Bottom of the lowest band, from local energies, in a base-centred orthorhombic lattice with space group Aem2

A particle in the infinite continuum has H = −∇² + V, where

V = −0.3 C₁ − 0.4 C₂ + 0.5 C₃
C₁ = cos x
C₂ = sin 2z
C₃ = sin x sin y cos z

The coordinates are the phases bᵢ·r of the conventional cell's reciprocal basis, so ∇² = ∂x² + 1.5∂y² + 0.5∂z², with energies in units of ħ²b₁²/2m. Reciprocal vectors G = (h, j, l) have integer entries with j + l even, and |G|² = h² + 1.5j² + 0.5l². Bound the least energy E₀, which is measured from V's mean.

Bounds are rounded outwards (lower ones down, upper ones up). Percentages come from the printed numbers.

Term by term V ≥ −(0.3×1 + 0.4×1 + 0.5×1) = −1.2, and subdividing the cell proves V ≥ v = −0.885. To improve on E₀ ≥ −0.885, write H = (∇ + ∇S)†·(∇ + ∇S) + ε, with S real and periodic. Here ε = V + ∇²S − |∇S|² is the local energy of exp(−S). The first term is nonnegative and annihilates exp(−S), so min ε ≤ E₀ ≤ max ε (Barta).

Build S from C₁, C₂ and C₃. Each symmetrized wave C below has −∇²C = tC, so its coefficient in ∇Cᵢ·∇Cⱼ is that in CᵢCⱼ times (tᵢ + tⱼ − t)/2.

wave | t | size at most
C₁ | 1 | 1
C₂ | 2 | 1
C₃ | 3 | 1
C₄ = cos 2z | 2 | 1
C₅ = sin x sin y sin z | 3 | 1
C₆ = cos x sin 2z | 3 | 1
C₇ = cos 2x | 4 | 1
C₈ = sin 2x sin y cos z | 6 | 1
C₉ = cos 2x cos 2z | 6 | 1
C₁₀ = cos 2y | 6 | 1
C₁₁ = sin x sin y sin 3z | 7 | 1
C₁₂ = cos 2y cos 2z | 8 | 1
C₁₃ = cos 4z | 8 | 1
C₁₄ = cos 2x cos 2y | 10 | 1
C₁₅ = cos 2x cos 2y cos 2z | 12 | 1

C₁² = 1/2 + (1/2) C₇, so |∇C₁|² = 1/2 − (1/2) C₇
C₁C₂ = C₆, so ∇C₁·∇C₂ = 0
C₁C₃ = (1/2) C₈, so ∇C₁·∇C₃ = −(1/2) C₈
C₂² = 1/2 − (1/2) C₁₃, so |∇C₂|² = 1 + C₁₃
C₂C₃ = (1/2) C₅ + (1/2) C₁₁, so ∇C₂·∇C₃ = (1/2) C₅ − (1/2) C₁₁
C₃² = 1/8 + (1/8) C₄ − (1/8) C₇ − (1/8) C₉ − (1/8) C₁₀ − (1/8) C₁₂ + (1/8) C₁₄ + (1/8) C₁₅, so |∇C₃|² = 3/8 + (1/4) C₄ − (1/8) C₇ + (1/8) C₁₂ − (1/4) C₁₄ − (3/8) C₁₅

For S = s₁C₁ + s₂C₂ + s₃C₃, ε has mean −0.5 s₁² − s₂² − 0.375 s₃², and its terms include C₁ times −0.3 − s₁, C₂ times −0.4 − 2 s₂ and C₃ times 0.5 − 3 s₃.

The coefficients −0.3, −0.2 and 1/6 would make ∇²S cancel V. Tuned for a term-by-term estimate, S = −0.3 C₁ − 0.2 C₂ + 0.16 C₃ gives
ε = −0.0946 + 0.02 C₃ − 0.0064 C₄ + 0.032 C₅ + 0.0482 C₇ − 0.048 C₈ − 0.032 C₁₁ − 0.0032 C₁₂ − 0.04 C₁₃ + 0.0064 C₁₄ + 0.0096 C₁₅.
The waves add up to at most 0.24580 in size, so E₀ ≥ −0.3404.

Tuned for the true minimum, S = −0.22 C₁ − 0.17 C₂ + 0.16 C₃ gives
ε = −0.0627 − 0.08 C₁ − 0.06 C₂ + 0.02 C₃ − 0.0064 C₄ + 0.0272 C₅ + 0.0274 C₇ − 0.0352 C₈ − 0.0272 C₁₁ − 0.0032 C₁₂ − 0.0289 C₁₃ + 0.0064 C₁₄ + 0.0096 C₁₅.
At (π/2, π/2, 3π/2), ε ≈ −0.1734, and subdivision proves −0.1998 ≤ ε ≤ 0.141 everywhere.

Since min ε is concave in S, it can be maximized numerically, and then proved by subdivision. The listed waves join S in order of their terms' sizes in the last ε above. The shortfall is measured from the upper end of −0.09271 ≤ E₀ ≤ −0.09270, which Ritz's method and a Schur complement give in 602 fully symmetric functions (the ground state is positive, so it has that symmetry).

waves in S | rounded coefficients of C₁, C₂, C₃ | E₀ ≥ | relative shortfall | time
C₁, C₂ and C₃ | −0.23, −0.17, 0.16 | −0.1990 | 115% | 47 ms
+ C₈, C₁₃ | −0.23, −0.19, 0.16 | −0.1603 | 73% | 0.1 s
+ C₅, C₇, C₁₁ | −0.28, −0.20, 0.16 | −0.1192 | 29% | 0.2 s
+ C₄, C₆, C₉, C₁₀, C₁₂, C₁₄, C₁₅ | −0.28, −0.20, 0.16 | −0.1041 | 12% | 0.7 s
+ 15 more from the previous row's ε | −0.29, −0.20, 0.17 | −0.0965 | 4.1% | 0.8 s

The dual of the first row minimizes the energy over densities subject only to the uncertainty relation ⟨−∇²⟩ ≥ (1/4) ⟨C₁⟩²/⟨1/2 − (1/2) C₇⟩ and those for other mixtures of C₁, C₂ and C₃. These means are uncertified:

mean of | relaxed density | ground state
C₁ | 0.38 | 0.28
C₂ | 0.40 | 0.19
C₃ | −0.13 | −0.04
−∇² | 0.14 | 0.088

Second-order perturbation theory gives −0.3²×(1/2)/1 − 0.4²×(1/2)/2 − 0.5²×(1/8)/3 ≈ −0.09542, which is provably too low, by about 2.9% of |E₀|.